Pairing of 16 active protons in the orbits above ²⁰⁸Pb: quasi-spin bounds

Above a frozen core, the model keeps four levels (h9/2, f7/2, i13/2, f5/2) at ε = 0, 0.9, 1.6, 2.8 MeV, with room for 5, 4, 7, 3 time-reversed pairs. Of the 16 protons, two in f7/2 stay unpaired (seniority 2), and their fixed energy 1.8 is left out. With p_j pairs in level j, and S₊ = Σ S_j₊ creating a pair in any state,
H = 1.8 p₂ + 3.2 p₃ + 5.6 p₄ − G S₊S₋, G = 0.08 MeV.
Bound the lowest energy E in this sector.

Bounds are rounded outwards (lower ones down, upper ones up), and the terms that go into them to the safe side. Gaps come from the printed numbers, unless stated otherwise.

Blocking leaves Ω = 5, 2, 7, 3 places for 7 pairs. The levels are quasi-spins 5/2, 1, 7/2, 3/2, with S_j₊S_j₋ = p_j(Ω_j − p_j + 1). The Fermi sea p = (5, 2, 0, 0) gives E ≤ 3.6 − 0.08·(5·1 + 2·1) = 3.04. The total quasi-spin is ≤ 17/2, so its Casimir gives S₊S₋ ≤ 7·11 = 77 and E ≥ 3.6 − 0.08·77 = −2.56. The state φ that attains 77 fills each level to 7/17, and has energy (7/17)·42.8 − 6.16 ≤ 11.464.

Schur complement. The state φ draws 7 of 17 places without replacement, so its energy variance is (7·10/16)·[172.24/17 − (42.8/17)²] ≤ 16.5954. Orthogonal to φ the quasi-spin is ≤ 15/2, so S₊S₋ ≤ 6·10 and H ≥ 3.6 − 0.08·60 = −1.2. With φ's energy rounded down, the lower root of (11.4635 − E)(−1.2 − E) = 16.5954 gives E ≥ −2.398.

Cauchy–Schwarz. With weights w = 0.337, 0.213, 0.388, 0.062 of sum 1, S₊S₋ ≤ Σ S_j₊S_j₋/w_j, so H ≥ Σ f_j(p_j) with convex f_j:
f₁ = −(0.08/0.337) p(6 − p), increments −1.187, −0.712, −0.237, 0.237, 0.712
f₂ = 1.8 p − (0.08/0.213) p(3 − p), increments 1.049, 1.800
f₃ = 3.2 p − (0.08/0.388) p(8 − p), increments 1.757, 2.169, 2.581, 2.994, 3.406, 3.819, 4.231
f₄ = 5.6 p − (0.08/0.062) p(4 − p), increments 1.729, 4.310, 6.890
The 7 smallest increments end at 1.729 (next: 1.757) and give p = (5, 1, 0, 1), so E ≥ −1.187 + 1.0488 + 0 + 1.729 ≥ 1.590.

Barta. No off-diagonal element of H is positive, so E is at least the least local energy Hψ/ψ of any ψ > 0. With the amplitude Π x_j^p_j on each placement of the 7 pairs, Hψ/ψ = Σ 2ε_j p_j − G[7 + (Σ p_j/x_j)(Σ (Ω_j − p_j) x_j)]. For x = 1, 0.9246, 0.2035, 0.1171, the five lowest of the 62 fillings p and the highest are
(0, 0, 4, 3): 29.6 − 0.08·(7 + 45.2752·7.4597) ≥ 2.020
(5, 2, 0, 0): 3.6 − 0.08·(7 + 7.1631·1.7758) ≥ 2.022
(5, 0, 2, 0): 6.4 − 0.08·(7 + 14.8281·3.218) ≥ 2.022
(0, 0, 7, 0): 22.4 − 0.08·(7 + 34.3981·7.2005) ≥ 2.025
(0, 0, 5, 2): 27.2 − 0.08·(7 + 41.6495·7.3733) ≥ 2.072
(2, 2, 0, 3): 20.4 − 0.08·(7 + 29.7823·4.4245) ≥ 9.298
So E ≥ 2.020.

Two-level pieces. Write H as a sum of three pieces, each with one step of the spectrum and a share of G, so that E is at least the sum of their minima. With q pairs above level k, a piece is tridiagonal in q, for two quasi-spins that Perron–Frobenius makes maximal.
k | piece | quasi-spins | q | lowest ≥
1 | 1.8 q − 0.0256 S₊S₋ | 5/2, 6 | 2 to 7 | 2.8442
2 | 1.4 q − 0.0536 S₊S₋ | 7/2, 5 | 0 to 7 | −0.7577
3 | 2.4 q − 0.0008 S₊S₋ | 7, 3/2 | 0 to 3 | −0.0449
Piece 1 has diagonal (2.9088, 4.4272, 6.048, 7.7712, 9.5968, 11.5248) and off-diagonal −0.0256·(√150, √288, √360, √336, √210). Shifted by −2.8442, its pivots are 0.0646, 0.0613, 0.123, 3.01, 6.68, 8.7 > 0.
Piece 2 has diagonal (−0.3752, 0.2208, 1.0312, 2.056, 3.2952, 4.7488, 6.4168, 8.2992) and off-diagonal −0.0536·(√70, √216, √360, √448, √450, √360, 14). Shifted by 0.7577, its pivots are 0.383, 0.453, 0.418, 0.341, 0.273, 0.774, 5.84, 9.0 > 0.
Piece 3 has diagonal (−0.0448, 2.3544, 4.7568, 7.1624) and off-diagonal −0.0008·(√168, √216, √150). Shifted by 0.0449, its pivots are 0.000100, 1.32, 4.80, 7.2 > 0.
Summing all three, E ≥ 2.041.

The projected BCS state (S₁₊ + 0.38 S₂₊ + 0.051 S₃₊ + 0.021 S₄₊)⁷|blocked⟩/7! has a squared norm of about 0.0290, the t⁷ coefficient of (1 + t)⁵ (1 + 0.1444 t)² (1 + 0.002601 t)⁷ (1 + 0.000441 t)³. It has ⟨p⟩ ≈ 4.92, 1.79, 0.276, 0.0203 and, from unrounded values, Σ 2ε_j⟨p_j⟩ ≤ 4.20969 and ⟨S₊S₋⟩ ≥ 18.53315, so E ≤ 4.20969 − 0.08·18.53315 ≤ 2.7271. Barta's least and greatest local energies Hψ/ψ for a converged ψ > 0 (62 components, 10 ms) give 2.7105 ≤ E ≤ 2.7106, with ⟨p⟩ ≈ 4.91, 1.77, 0.299, 0.0213. That upper bound is a gain of 0.3294 MeV on the sea, of which this projected state misses 5.0%.

The column G = 0.08 gives the gap from each lower bound above to 2.7106, as a share of that gain. The other two use their own gains, and retuned, unrounded bounds.
method | G = 0.02 | G = 0.08 | G = 0.32 | time
Casimir | 12101% | 1600% | 98% | <1 ms
Schur | 18907% | 1551% | 64% | <1 ms
Cauchy–Schwarz | 1306% | 340% | 51% | 60 ms
Barta | 453% | 210% | 9.7% | 30 ms
two-level pieces | 125% | 203% | 11% | 40 ms